Bounds on ground-state correlations in the Hubbard model on a two-dimensional net with four-rings and four sites per cell at n = 1

Spin-½ electrons move on an infinite two-dimensional lattice with sites A, B, C and D in each cell. Each cell's bonds, with the far end's cell offset in brackets, are of three types:
  α: A–B, B–C
  β: A–D, C–D
  γ: D–D(1,0), D–D(1,1)
Coordination numbers are 2 for A, B and C, and 6 for D.

  H = −Σ_bonds t T_ij + Σ_sites (U/2) q_i²,

with T_ij = Σ_σ (c†_iσ c_jσ + h.c.) and q_i = n_i − 1. Here t = 1 and U = 8. There is n = 1 electron per site, and e is the ground-state energy per site. What can be proved about ⟨q(B00)²⟩ and ⟨T(A00,B00)⟩ and about other local means, in any ground state averaged over the translations and point symmetries of H? Sites are named by position, so B10 is site B of cell (1,0).

Bounds and proved ranges are rounded outwards (lower ends down, upper ends up), and a tiny safety margin can shift even round values. Percentages and ratios come from the printed numbers.

Averaging also over spin rotations and the particle–hole symmetry changes none of the means bounded here. The state's expectation values (moments) have the given density, and obey four more kinds of constraint. Minimizing and maximizing a mean over all symmetric moments that do so is a semidefinite program, whose dual certifies the range.

Positivity: ⟨O†O⟩ ≥ 0 for every O on one bond, and for all linear combinations of the following. Operators are taken from windows: those of radius 0 to 4, counted in bonds, around the site B00 hold 1, 3, 4, 8 and 24 sites. The largest supplies c_i; b_i. That of radius 3 supplies S_i; {n_i, n_i²}; c_i c_i; c†_i c_j; c_i c_j; q_i c_j; S_i c_j; c†_i c_j c_j; S_i S_j; S_i c_l. Here a pair i, j is a bond; l is two bonds from i; b_iσ = (2n_i,−σ − 1)c_iσ; S is the spin. Adjoints and all spin components are included. Positivity is also imposed for all O on the sites A00 B00 D00 D10. These involve 796 moments and give e ≥ −0.4661.

Energy: a ground state lies below every trial state. Uncorrelated sites, filled at random so as to minimize just the on-site terms, have energy 0. A Hartree–Fock state in a doubled cell (local spins up to 0.47, hardly any net spin) gives e ≤ −0.3524. Separate strips holding 11/12 of the bonds, in matrix-product states of bond dimension 120, give e ≤ −0.3919. So the moments' energy is held below −0.3919.

Stationarity: ⟨[H, O]⟩ = 0 for every number-conserving O. A search among O of low degree gave 25 independent equations with no new moments, raising the bound to −0.4592. Of five simple examples, the three most violated without stationarity follow. We write P_ij = c†_i↑ c†_i↓ c_j↓ c_j↑ + h.c., X_ij = Σ_σ (c†_iσ c_jσ + h.c.)(n_i,−σ − ½), Y_ij = Σ_σ (c†_iσ c_jσ + h.c.)(n_i,−σ − n_j,−σ)², S_ij = ½ c†_i σ c_j + h.c. (σ being the Pauli matrices) and R_kij = c†_k↑ c†_k↓ (c_i↓ c_j↑ + c_j↓ c_i↑) + h.c.
O = Σ_σ (n_i,−σ − ½) c†_iσ c_jσ − h.c., with i = B00, j = A00, gives after merging equivalent terms
  −1 + 2⟨q(B00)²⟩ − ⟨q(A00) q(B00)⟩ + 4⟨S(A00)·S(B00)⟩ + 2⟨P(A00,B00)⟩ + 4⟨Y(A00,B00)⟩ + ⟨X(B00,D00)⟩ − 0.5⟨q(B00) T(A00,C00)⟩ + 2⟨S(B00)·S(A00,C00)⟩ + ⟨R(B00,A00,C00)⟩ = 0.
Without stationarity, the moments found at the lowest and highest ⟨q(B00)²⟩ make it −1.90 and 1.75.
O = Σ_σ (n_i,−σ − ½) c†_iσ c_jσ − h.c., with i = A00, j = B00, gives after merging equivalent terms
  −1 + 2⟨q(A00)²⟩ − ⟨q(A00) q(B00)⟩ + 4⟨S(A00)·S(B00)⟩ + 2⟨P(A00,B00)⟩ + 4⟨Y(A00,B00)⟩ + ⟨X(A00,C00)⟩ − 0.5⟨q(A00) T(B00,D00)⟩ + 2⟨S(A00)·S(B00,D00)⟩ + ⟨R(A00,B00,D00)⟩ = 0.
Without stationarity, the moments found at the lowest and highest ⟨q(B00)²⟩ make it −1.89 and 1.49.
O = Σ_σ (n_i,−σ − ½) c†_iσ c_jσ − h.c., with i = D21, j = D11, gives after merging equivalent terms
  −1 + 2⟨q(D11)²⟩ + 2⟨X(D21,A11)⟩ − ⟨q(D11) q(D21)⟩ + 4⟨S(D11)·S(D21)⟩ + 2⟨P(D11,D21)⟩ + 4⟨Y(D11,D21)⟩ + 2⟨X(D21,D22)⟩ + ⟨X(D01,D21)⟩ − ⟨q(D21) T(D11,A21)⟩ + 4⟨S(D21)·S(D11,A21)⟩ + 2⟨R(D21,D11,A21)⟩ − ⟨q(D21) T(D10,D11)⟩ + 4⟨S(D21)·S(D10,D11)⟩ + 2⟨R(D21,D10,D11)⟩ − 0.5⟨q(D21) T(D11,D31)⟩ + 2⟨S(D21)·S(D11,D31)⟩ + ⟨R(D21,D11,D31)⟩ = 0.
Without stationarity, the moments found at the lowest and highest ⟨q(B00)²⟩ make it −0.31 and −0.18.

Stability: the state is a ground state of H − μN for some chemical potential μ, so ⟨O†[H − μN, O]⟩ ≥ 0. This is imposed for linear combinations of one-site operators from the window of radius 3. Particle–hole symmetry allows μ = 0, so they may add or remove particles. For Hermitian O it is the sum rule ⟨[O, [H, O]]⟩ ≥ 0:
  O = q(B00) gives 2⟨T(A00,B00)⟩ ≥ 0.

The table has the proved ranges as constraints are added, and then as some are weakened again.
constraints | ⟨q(B00)²⟩ | ⟨T(A00,B00)⟩ | seconds
single bonds and energy | 0.000 to 0.930 | −1.056 to 2.000 | 0.1
positivity and energy | 0.008 to 0.198 | 0.211 to 0.978 | 8
+ stationarity | 0.039 to 0.141 | 0.344 to 0.726 | 8
+ stability | 0.039 to 0.120 | 0.344 to 0.726 | 8
all four, with the mean-field ceiling −0.3524 | 0.022 to 0.130 | 0.196 to 0.751 | 8
no energy ceiling | 0.000 to 0.137 | −0.001 to 0.770 | 9
no energy ceiling and no stability | 0.000 to 1.000 | −1.048 to 1.048 | 6
For ⟨q(B00)²⟩, stationarity narrows the range by 46%, and stability then narrows it by 21%. With no ceiling it is 1.7 times as wide, and there stability cuts 86% of the range. For ⟨T(A00,B00)⟩, stationarity narrows the range by 50%. With no ceiling it is 2.0 times as wide, and there stability cuts 63% of the range.

With all constraints, the proved ranges are these, beside uncertified values.
mean | bonds apart | proved range | best trial state | mean field
⟨q(B00)²⟩ | 0 | 0.039 to 0.120 | 0.068 | 0.057
⟨q(A00)²⟩ | 0 | 0.042 to 0.105 | 0.064 | 0.055
⟨q(D00)²⟩ | 0 | 0.093 to 0.313 | 0.121 | 0.144
⟨T(A00,B00)⟩ | 1 | 0.344 to 0.726 | 0.601 | 0.471
⟨T(A00,D00)⟩ | 1 | 0.161 to 0.655 | 0.521 | 0.445
⟨T(D00,D10)⟩ | 1 | 0.195 to 0.758 | 0.297 | 0.414
⟨S(A00)·S(B00)⟩ | 1 | −0.460 to −0.071 | −0.451 | −0.243
⟨S(D00)·S(D10)⟩ | 1 | −0.317 to 0.130 | −0.124 | −0.194
⟨S(A00)·S(D00)⟩ | 1 | −0.440 to 0.111 | −0.348 | −0.217
⟨S(D00)·S(D20)⟩ | 2 | −0.611 to 0.219 | 0.030 | 0.178
⟨q(D00) q(D10)⟩ | 1 | −0.129 to 0.072 | −0.014 | −0.021
⟨q(A00) q(B00)⟩ | 1 | −0.057 to −0.012 | −0.033 | −0.028
⟨q(A00) q(D00)⟩ | 1 | −0.052 to 0.006 | −0.027 | −0.025
⟨q(A00) q(D10)⟩ | 2 | −0.048 to 0.046 | −0.001 | −0.0002
⟨q(D00) q(D01)⟩ | 2 | −0.226 to 0.203 | −0.001 | −0.001
⟨P(D00,D10)⟩ | 1 | −0.043 to 0.100 | 0.014 | 0.021

The sign of the spin correlation is antiferromagnetic for ⟨S(A00)·S(B00)⟩, and left open for ⟨S(D00)·S(D10)⟩, ⟨S(A00)·S(D00)⟩ and ⟨S(D00)·S(D20)⟩. The ranges exclude none of the mean-field values. The energy itself is known to 17% of the 0.3919 gained over the uncorrelated sites: −0.4592 ≤ e ≤ −0.3919.